Width of the third band of the optical lattice −2.5 cos 2x

An atom on the infinite line has H = −d²/dx² + V with V = −2.5 cos 2x, of period π, in recoil units. Bound the width of band 3, counting the lowest as 1.

Bounds are rounded outwards (lower ones down, upper ones up). Percentages, and bounds on the width for this V, come from the printed numbers.

V is even, so by Floquet theory gap n lies between the levels aₙ and bₙ that grow out of cos nx and sin nx. Band 3 runs from max(a₂, b₂) to min(a₃, b₃), and bounding all four as below shows that these are a₂ and a₃. Adding the amplitudes gives V ≥ v = −2.5.

a₂ is the second level among 1, cos 2x, cos 4x, …, where
V × 1 = −2.5 cos 2x
V cos 2x = −1.25 − 1.25 cos 4x
V cos 4x = −1.25 cos 2x − 1.25 cos 6x
Twice the mean of f(H − E)g, for f and g up to cos 4x, is the matrix

  [−2E, −2.5, 0]
  [−2.5, 4 − E, −1.25]
  [0, −1.25, 16 − E]

At E = 4.551 its pivots in Gaussian elimination (exact in sign) are −9.10, 0.136 and −0.0686. As two are negative, min–max gives a₂ < 4.551. On the omitted waves H − E ≥ q² + v − E, where q ≥ 6 is the wave number. So the Schur complement is at least the matrix minus Σ uuᵀ/(q² + v − E), with u each wave's column of couplings. For the lower bound take E = 4.549:

omitted | u | denominator
cos 6x | (0, 0, −1.25) | 36 − 2.5 − 4.549 = 28.951

The entries that change are
(3, 3): 11.451 − 1.5625/28.951 ≈ 11.3970

The pivots become −9.10, 0.138 and 0.0716. As only one is negative, a₂ ≥ 4.549.

a₃ is the second level among cos x, cos 3x, cos 5x, …, where
V cos x = −1.25 cos x − 1.25 cos 3x
V cos 3x = −1.25 cos x − 1.25 cos 5x
V cos 5x = −1.25 cos 3x − 1.25 cos 7x
Up to cos 5x the matrix is

  [−0.25 − E, −1.25, 0]
  [−1.25, 9 − E, −1.25]
  [0, −1.25, 25 − E]

At E = 9.07 its pivots are −9.32, 0.0977 and −0.0710. As two are negative, a₃ < 9.07. For the lower bound take E = 9.069:

omitted | u | denominator
cos 7x | (0, 0, −1.25) | 49 − 2.5 − 9.069 = 37.431

The entries that change are
(3, 3): 15.931 − 1.5625/37.431 ≈ 15.8893

The pivots become −9.32, 0.0987 and 0.0534. As only one is negative, a₃ ≥ 9.069.

So 4.518 ≤ a₃ − a₂ ≤ 4.521. With other numbers of waves in each sector:

waves | a₂ | a₃ | uncertainty/width | time
2 | [4.51, 4.67] | [9.05, 9.17] | 6.2% | 2 ms
3 | [4.54974, 4.55031] | [9.06932, 9.06958] | 0.018% | 2 ms
4 | [4.54978940, 4.54978986] | [9.06933915, 9.06933929] | 1.3×10⁻⁵% | 2 ms

The width therefore lies in [4.51954929, 4.51954989], about 90% of the free value 9 − 4. Against a₃ ≈ 9.06933916 (from a more precise calculation), the upper bound from three waves, 9.06957511, is 0.00023595 too high and the lower one, 9.06932349, is 0.00001567 too low. Aronszajn's projection of V − v on the same waves leaves it 0.00000752 too low.

A band's Wannier function is centred on x = 0 if its two edges have the same parity, and on π/2 otherwise (Kohn, Zak). Certified with up to 24 waves, and rounded outwards:

band | bottom | top | centre
1 | a₀ ≥ −0.6813 | a₁ ≤ −0.4170 | 0
2 | b₁ ≥ 2.0238 | b₂ ≤ 3.8707 | 0
3 | a₂ ≥ 4.5497 | a₃ ≤ 9.0694 | 0
4 | b₃ ≥ 9.1284 | b₄ ≤ 16.0513 | 0

Changing one amplitude:

amplitude of cos 2x | width of band 3
−0.625 | [4.96, 4.97]
−1.25 | [4.86, 4.87]
−2.5 | [4.51, 4.52]
−5 | [3.57, 3.58]